Casimir bounds for Cu₉Cr₄ as a 13-site fragment of the square lattice

Sites 1, 2, 4, 6, 7, 8, 10, 11, 12 are Cu²⁺ (s = 1/2); sites 3, 5, 9, 13 are Cr³⁺ (s = 3/2). H = Σ J Sᵢ·Sⱼ over 16 bonds (model values, cm⁻¹):
J = 100 on 1–2, 1–4, 4–7, 7–8, 8–11, 11–12
J = 10 on 2–3, 2–5, 3–6, 4–5, 5–6, 8–9, 9–10, 9–12, 10–13, 12–13
Bound E₀, the lowest of its 131,072 energies, by splitting H into solvable pieces.

Bounds are rounded outwards (lower ones down, upper ones up). Gaps, the slack and its shares come from the printed numbers.

If H is a sum of pieces, E₀ is at least the sum of their lowest eigenvalues. S(A) sums the spins on the sites A, so S(A)² = Σ s(s+1) + 2Σ Sᵢ·Sⱼ. Two such spins of sizes a and b, coupled to c (written a ⊗ b → c), have S(A)·S(B) = [c(c+1) − a(a+1) − b(b+1)]/2. Images are under (1 11)(2 12)(3 13)(4 8)(5 9)(6 10).

Minimizing each bond, E₀ ≥ −6×100×(1/2)×(1/2 + 1) − 10×10×(1/2)×(3/2 + 1) = −575. That would need S₂·S(1,3,5) = −0.75 − 2×1.25 = −3.25, below its minimum −2.25.

A star is a site with some of its neighbours. A linear program shares the couplings among stars:
  10 S₂·S(1,3,5) ≥ −10×(1/2)×(7/2 + 1) = −22.5; likewise S₁₂·S(9,11,13)
  10 S₄·S(1,5,7) ≥ −10×(1/2)×(5/2 + 1) = −17.5; likewise S₈·S(7,9,11)
  90 S₁·S(2,4) ≥ −90×(1/2)×(1 + 1) = −90; likewise S₁₁·S(8,12)
  10 S₆·S(3,5) ≥ −10×(1/2)×(3 + 1) = −20; likewise S₁₀·S(9,13)
  90 S₇·S(4,8) ≥ −90×(1/2)×(1 + 1) = −90
Pairs in several pieces get their full J: 90 + 10 = 100 on 1–2, 1–4, 4–7 (and pairs equivalent by symmetry). So E₀ ≥ −2×22.5 − 2×17.5 − 2×90 − 2×20 − 90 = −390. Bicliques such as S(1,5)·S(2,4) gain nothing.

Any state's mean energy bounds E₀ from above. A collinear state with 2, 4, 6, 8, 10, 12 down satisfies every bond and gives −6×25 − 10×7.5 = −225. In a coupled state Sᵢ acts as gᵢS(A) (projection theorem), with g = 1 at first. Joining A to B adds the energy K times the product S(A)·S(B), where K = Σ J gᵢgⱼ over the bonds between them:
  Align S(2,4) to 1: g = 1/2.
  Align S(3,5) to 3: g = 1/2.
  Align S(8,12) to 1: g = 1/2.
  Align S(9,13) to 3: g = 1/2.
  S(9,13) with S₁₀, 3 ⊗ 1/2 → 5/2: product (8.75 − 12 − 0.75)/2 = −2, K = 2×10×(1/2) = 10, energy −20; g scales by (12 − 2)/8.75 = 8/7 and −1/7.
  S₁ with S(2,4), 1/2 ⊗ 1 → 1/2: product (0.75 − 0.75 − 2)/2 = −1, K = 2×100×(1/2) = 100, energy −100; g scales by (0.75 − 1)/0.75 = −1/3 and 4/3.
  S(8,12) with S₁₁, 1 ⊗ 1/2 → 1/2: product (0.75 − 2 − 0.75)/2 = −1, K = 2×100×(1/2) = 100, energy −100; g scales by (2 − 1)/0.75 = 4/3 and −1/3.
  S(3,5) with S₆, 3 ⊗ 1/2 → 5/2: product (8.75 − 12 − 0.75)/2 = −2, K = 2×10×(1/2) = 10, energy −20; g scales by (12 − 2)/8.75 = 8/7 and −1/7.
  S(1,2,4) with S(8,11,12), 1/2 ⊗ 1/2 → 1: product (2 − 0.75 − 0.75)/2 = 0.25, K = 0, energy 0; g scales by 1/2 and 1/2.
  S(1,2,4,8,11,12) with S₇, 1 ⊗ 1/2 → 1/2: product (0.75 − 2 − 0.75)/2 = −1, K = 2×100×(1/3) = 200/3, energy −200/3; g scales by (2 − 1)/0.75 = 4/3 and −1/3.
  S(3,5,6) with S(9,10,13), 5/2 ⊗ 5/2 → 5: product (30 − 8.75 − 8.75)/2 = 6.25, K = 0, energy 0; g scales by 1/2 and 1/2.
  S(1,2,4,7,8,11,12) with S(3,5,6,9,10,13), 1/2 ⊗ 5 → 9/2: product (24.75 − 0.75 − 30)/2 = −3, K = 6×10×(2/7)×(4/9) = 160/21, energy −160/7.
So E₀ ≤ −2×20 − 2×100 − 200/3 − 160/7 = −6920/21, with S = 9/2.

method | certified E₀ | relative gap to −353.64
16 bonds | ≥ −575.00 | 63%
+ 31 stars | ≥ −390.00 | 10%
+ 4 bicliques | ≥ −390.00 | 10%
+ mixtures of S(A)², S(B)², S(A)·S(B) on pairs, ≤ 6 connected sites, stars or bicliques (0.2 s) | ≥ −390.00 | 10%
SDP, ⟨O†O⟩ ≥ 0 for O linear in the spins (42 moments, <0.1 s) | ≥ −617.71 | 75%
SDP, O quadratic (1273 moments, 2 s) | ≥ −355.74 | 0.59%
collinear | ≤ −225.00 | 36%
coupled | ≤ −329.52 | 6.8%
matrix-product state (59 multiplets kept, S = 9/2, 1 s) | ≤ −353.64 | 0

Uncertified ⟨Sᵢ·Sⱼ⟩, averaged over images, in the matrix-product state (coupled state in brackets): −0.56 (−0.50) on 1–2, −0.38 (−0.50) on 1–4, −0.57 (−0.38) on 2–3, −0.64 (−0.38) on 2–5, −1.01 (−1.00) on 3–6, −0.60 (−0.38) on 4–5, −0.45 (−0.33) on 4–7, −0.98 (−1.00) on 5–6. The last split's slack, −353.64 + 390 = 36.36, divides among its pieces by how far their means in that state (from unrounded correlations) exceed their minima:
piece | mean | minimum | share with images
90 S₁·S(2,4) | −84.56 | −90 | 30%
10 S₂·S(1,3,5) | −17.7 | −22.5 | 26%
90 S₇·S(4,8) | −80.8 | −90 | 25%
10 S₄·S(1,5,7) | −14.3 | −17.5 | 18%
10 S₆·S(3,5) | −19.93 | −20 | <0.5%
Rounding makes the shares total 99%.